Weighted clusters for a Kitaev–Heisenberg–Γ-type model on the star lattice, K = (−1, −1), J = 0.1, Γ = 0.2

Spins 1/2 with Pauli matrices σ = (X, Y, Z) sit on the infinite star lattice (3.12²). Its 2D cell has six sites (A1 to A6), and A6(1,0) is A6 shifted by (1,0) cells. Each cell's nine bonds form two symmetry classes:
class 1, K₁ = −1: x-bonds A1–A2, A3–A4; y-bonds A1–A6, A4–A5; z-bonds A2–A6, A3–A5 (making triangles)
class 2, K₂ = −1: x-bond A5–A6(1,0); y-bond A2–A3; z-bond A1–A4(0,−1) (making dimers)
H = Σ K σᵞᵢσᵞⱼ + J Σ σᵢ·σⱼ + Γ Σ (σᵅᵢσᵝⱼ + σᵝᵢσᵅⱼ) counts each bond once, with J = 0.1 and Γ = 0.2. Here γ is the bond's own axis, and α and β are the other two. Bound the ground-state energy per site, e.

Bounds are rounded outwards (lower ones down, upper ones up). Unless stated otherwise, gaps and percentages come from the printed numbers.

Let k₁, k₂ be the means of ⟨σᵞσᵞ⟩ over each class, c₁, c₂ those of ⟨σ·σ⟩ over each class and g₁, g₂ those of ⟨σᵅσᵝ + σᵝσᵅ⟩ over each class. Then e = −k₁ − 0.5 k₂ + 0.1 c₁ + 0.05 c₂ + 0.2 g₁ + 0.1 g₂. A symmetry that permutes the bonds' axes permutes X, Y and Z with them, by a rotation that includes time reversal if the permutation is odd. One bond is diagonal in Bell states, with levels 0.7, 1.1, −1.3, −0.5. Term by term, e ≥ −(3/2) × 1.3 = −1.9500.

Any state bounds e from above. These repeat a unit along the given cell vectors, perhaps with commuting or disjoint gates on top, so that interval arithmetic can evaluate them on the infinite lattice.
optimized unit | repeated by | e ≤
twelve unentangled spins | (1,0) (1,−2) | −0.5999
twelve spins with 18 commuting gates exp(−iθSᶻSᶻ), one a bond, in local axes | (1,0) (1,−2) | −0.8295
one 12-site cluster | (1,0) (1,−2) | −0.8450
two 12-site clusters joined by five 4-site gates | (2,−2) (1,1) | −0.8881

For Anderson's cluster bound, spread one cell's total couplings, −6 for k₁, −3 for k₂, 0.6 for c₁, 0.3 for c₂, 1.2 for g₁ and 0.6 for g₂, over the matching terms in a cluster, to make an operator W. Averaged over its symmetry copies, ⟨W⟩ = 6e in the ground state, so e ≥ λ/6 for its lowest eigenvalue λ. The weights can be tuned, and other terms added with weights that cancel over equivalent places, since neither changes that average. These are five of 24 clusters tried with tuned weights, each the best trade-off of bound and simplicity in its size range, except II, picked as a weaker contrast:
I, A1 with two of its three neighbours and two further sites: A1, A2, A6, A3, A5(−1,0)
II, a class-2 bond with its four neighbours: A5, A6(1,0), A3, A4, A1(1,0), A2(1,0)
III, a class-2 bond with its four neighbours and one further site: A5, A6(1,0), A1(1,0), A2(1,0), A4, A3, A4(1,−1)
IV, A1 with its three neighbours and four further sites: A1, A4(0,−1), A2, A6, A3(0,−1), A5(0,−1), A3, A5(−1,0)
V, a class-2 bond with its four neighbours and four further sites: A5, A6(1,0), A3, A4, A1(1,0), A2(1,0), A2, A1(0,1), A3(1,0), A4(1,−1)

The table has certified lower bounds on e, with the number of free weights in brackets. The gap is from a row's best bound to the best trial state's energy, relative to that energy's magnitude, 0.8881.
cluster | sites | bonds by class | equal weights | tuned weights | added pair terms | added four-site terms | gap | seconds
I | 5 | 3+2 | −1.0300 | −1.0143 (3) | −0.9993 (25) | −0.9993 (64) | 13% | 0.2
II | 6 | 6+1 | −1.1549 | −1.0294 (3) | −0.9978 (11) | none free | 12% | 0.1
III | 7 | 6+2 | −1.0588 | −0.9905 (18) | −0.9560 (146) | not run | 7.6% | 5
IV | 8 | 6+3 | −1.0517 | −0.9711 (12) | −0.9527 (84) | not run | 7.3% | 5
V | 10 | 6+5 | −0.9827 | −0.9568 (6) | −0.9441 (49) | not run | 6.3% | 7
On V, tuned weights close 27% of the gap from −0.9827 and added pair terms 13%.

Number the sites of V from 1 to 10. Each row's terms share its weight evenly.
for | terms | equal weight | mean in a ground state of that W | tuned weight
k₁ | 1–3, 1–4, 2–5, 2–6 | −4 | 0.509 | −4.59
k₁ | 3–4, 5–6 | −2 | 0.413 | −1.41
k₂ | 1–2 | −0.6 | 0.430 | −1.47
k₂ | 3–7, 4–8, 5–10, 6–9 | −2.4 | 0.669 | −1.53
c₁ | 1–3, 1–4, 2–5, 2–6 | 0.4 | 0.402 | 0.54
c₁ | 3–4, 5–6 | 0.2 | 0.273 | 0.06
c₂ | 1–2 | 0.06 | 0.492 | 0.12
c₂ | 3–7, 4–8, 5–10, 6–9 | 0.24 | 0.704 | 0.18
g₁ | 1–3, 1–4, 2–5, 2–6 | 0.8 | −0.722 | 0.95
g₁ | 3–4, 5–6 | 0.4 | −0.475 | 0.25
g₂ | 1–2 | 0.12 | −0.933 | 0.46
g₂ | 3–7, 4–8, 5–10, 6–9 | 0.48 | −1.464 | 0.14
Equal weights let k₂ be 0.430 on 1–2 but 0.669 on the equivalent 3–7. Tuning gives these two terms the weights −1.5 and −0.38, and both means become 0.599 in a mixture of the tuned W's lowest states. With these rounded weights, interval Cholesky factorization proves W ≥ −5.7405, so e ≥ −0.9568.

That optimum still tells apart operators that the lattice makes equivalent. Added terms equalize the sets (a), (b) and (c) in turn, each the best of up to four tried, using four of the 43 further free weights.
set | added terms | mean just before its turn | weight
(a) | X₁Y₉, X₁Z₁₀, X₂Y₇, X₂Z₈ | −0.112 | 0.02
(a) | Y₇Z₈, Y₉Z₁₀ | −0.280 | −0.02
(b) | Y₂Y₈, Y₁Y₁₀, Z₂Z₇, Z₁Z₉ | −0.191 | 0.13
(b) | X₇X₈, X₉X₁₀ | −0.356 | −0.13
(c) | Y₂X₃, Z₂X₄, Z₁X₅, Y₁X₆ | 0.095 | −0.18
(c) | Y₁X₇, Z₁X₈, Y₂X₉, Z₂X₁₀ | 0.069 | −0.03
(c) | Y₄Z₇, Y₅Z₉, Z₃Y₈, Z₆Y₁₀ | 0.186 | 0.21
The twelve earlier weights are now −4.69, −1.31, −1.48, −1.52, 0.56, 0.04, 0.05, 0.25, 0.87, 0.33, 0.4, 0.2. With this rounding, W ≥ −5.7159, so e ≥ −0.9527, a gain of 0.0041. With unrounded weights, the three steps bring 28%, 20% and 52% of the gain. The table's −0.9441 comes from a separate certificate, with all 49 free weights tuned to seven decimals.

The best lower bound is the table's entry for V with added pair terms, whose certificate isn't printed. So −0.9441 ≤ e ≤ −0.8881, which is 0.2882 to 0.3442 below the unentangled state's −0.5999. Diagonalizing 12 sites with periods (1,0) (1,−2) gives an uncertified −0.9038.
uncertified mean | optimum of cluster V | best trial state | difference × coefficient in e
k₁ | 0.4674 | 0.4683 | −0.0009
k₂ | 0.5863 | 0.4804 | 0.0530
c₁ | 0.4045 | 0.3896 | −0.0015
c₂ | 0.6372 | 0.5301 | −0.0054
g₁ | −0.6380 | −0.6883 | −0.0101
g₂ | −1.2827 | −1.0755 | 0.0207
The last column adds up to 0.0558, which differs from cluster V's gap of 0.0560 owing to rounding.

Retuning cluster IV, without added terms, at other values of Γ gives these bounds, beside some of its uncertified means:
Γ | e ≥ | g₁ | g₂
−0.4 | −1.2946 | 1.00 | 1.00
−0.2 | −1.0004 | 0.95 | 0.96
0 | −0.7427 | 0.03 | −0.05
0.4 | −1.2437 | −0.72 | −1.34
0.6 | −1.5236 | −0.75 | −1.33
1 | −2.0911 | −0.77 | −1.31
Used as a trial state at another Γ, the original ground state has energy e + (g₁ + 0.5 g₂)(Γ − 0.2), which can't be below that row's bound. Since e ≤ −0.8881, Γ = 1 gives g₁ + 0.5 g₂ ≥ (−2.0911 + 0.8881)/0.8 ≥ −1.504 and Γ = 0 gives g₁ + 0.5 g₂ ≤ (−0.7427 + 0.8881)/(−0.2) ≤ −0.727.